Bose–Bose mixture on the Kekulé honeycomb lattice at filling 1/2 + 1/2

Each site of the infinite Kekulé honeycomb lattice (disjoint hexagons, joined by link bonds) holds any number of bosons a and b, with n = n_a + n_b. A site has 2 hexagon bonds and 1 link bond.
H = −Σ_hexagon K_ij − ¼ Σ_link K_ij + Σ u_i, with K_ij = a_i†a_j + ¼b_i†b_j + h.c. and u = 6n_a(n_a − 1) + 6n_b(n_b − 1) + 3n_a n_b.
Bound e, the lowest energy per site at mean density ⟨n_a⟩ = 1/2 and ⟨n_b⟩ = 1/2.

Bounds and percentage ranges are rounded outwards (lower ends down, upper ends up). Gaps and other percentages come from the printed numbers.

Anderson's bound writes H as a sum of overlapping cluster Hamiltonians h, each at least its lowest level. A chemical potential handles the density: replacing u by v = u − n_b shifts e by −0.5. Each h conserves N = Σ n, so small N can be diagonalized (levels at or near the minimum are rounded down, to certified floors). For the tail of large N, h is bounded by a sum of one-site floors, since K_ij ≤ κ_i + κ_j with κ = n_a + ¼n_b, and minimizing over the composition gives u ≥ (15/4)n² − 6n. Of the coefficients of n_a and n_b, the lower is used for n.
A hexagon bond has h = −K₁₂ + (4/9)(v₁ + v₂). On |a, b⟩, |ab, 0⟩ (symmetrized) it is [−4/9, −5/4; −5/4, 8/9]. For N = 0…4 the lowest levels, with their (N_a, N_b), are 0, −1 (1, 0), −1.1945 (1, 1), −0.604 (1, 2), 1.064 (2, 2). For whole n the floor is (5/3)n² − (11/3)n ≥ 5n − 11 on each end, so h ≥ 5N − 22, which is at least 3 from N = 5 on.
A link bond has 1/4 times the h of a hexagon bond.
So e ≥ 0.5 − 1.1945 + 1/2 × (−0.2987) ≥ −0.844.

For the star of bonds around a site, let h be 0.64u − 0.66n_a − 0.94n_b at the centre, plus the mean of 0.35u − 0.18n_a − 0.48n_b − K over its 2 hexagon neighbours, plus 0.01u + 0.05n_a − 0.125K for its link neighbour. For N = 0…7 the lowest levels, with their (N_a, N_b), are 0, −1.146 (1, 0), −1.482 (1, 1), −1.634 (1, 2), −1.6365 (1, 3), −1.599 (2, 3), −1.477 (3, 3), −1.317 (3, 4), and none is below −1.085 from there to N = 15. For whole n the floor is 2.4n² − 5.625n ≥ 0.7n − 3.925 on the centre, 0.65625n² − 1.64n ≥ 0.7n − 2.055 on each of 2 tips and 0.0375n² − 0.135n ≥ 0.7n − 4.6475 on one tip, so h ≥ 0.7N − 12.6825, which is at least −1.4825 from N = 16 on. The stars add up to H with u replaced by u − 0.79n_a − 1.42n_b, so e ≥ 1.105 − 1.6365 ≥ −0.532.

Trial states bound e from above. The best Gutzwiller product of one-site states that was found has probabilities P(0), P(1), … ≈ 0.138, 0.726, 0.135, 0.001, <0.001, … with |⟨a⟩| = 0.53 and |⟨b⟩| = 0.46. From its unrounded amplitudes, on-site energy 0.504 and hopping −0.756 give e ≤ −0.252. Products of clusters of 2 sites, holding 1/2 of the hexagon bonds, give −0.309. Those of 3 sites, holding 2/3 of the hexagon bonds, give −0.332.

In the table, a cluster's bonds first have equal weights within a class, each with its share of its ends. Then each u, n_a, n_b and bond gets its own weight. The chemical potential is optimized for every entry. Sectors up to the listed N (lower for a row's smaller clusters) are certified one by one, on symmetric states, which hold the lowest level by Perron–Frobenius. An asterisk means that the tail's floor is reached, so a higher N could do better. Gaps from the reweighted bounds to −0.332 are relative to T = 0.786, the size of the hopping energy in the cluster product.
clusters | sites | N ≤ | states in the largest sector | e ≥ (equal) | e ≥ (reweighted) | gap | seconds
bonds | 2, 2 | 18 | 50 | −0.844 | −0.844 | 65% | 1
pairs of adjacent bonds of one class + link bonds | 3, 2 | 8 | 117 | −0.625 | −0.613 | 36% | 0.4
stars | 4 | 16 | 13925 | −0.544 | −0.528* | 25% | 52

For the stars, leaving the weights of n or of u unoptimized gives −0.535 or −0.543. With all weights free, also making equivalent sites agree on every P(n) up to n = 4 gives −0.523. Thus −0.523 ≤ e ≤ −0.332, and the Gutzwiller bound is too high by 10% to 35% of T.

With the hopping scaled by s, using reweighted pairs of adjacent bonds of one class + link bonds:
s | e ≥ | Gutzwiller e ≤
1/4 | −0.044 | 0.000
1/2 | −0.175 | −0.0003
3/4 | −0.373 | −0.086
5/4 | −0.880 | −0.457
3/2 | −1.163 | −0.686
2 | −1.758 | −1.192
As e is concave in s, the true hopping energy at s = 1 is at least (−1.758 + 0.332)/1 = −1.426 and at most (−0.332 + 0.044)/0.75 = −0.384.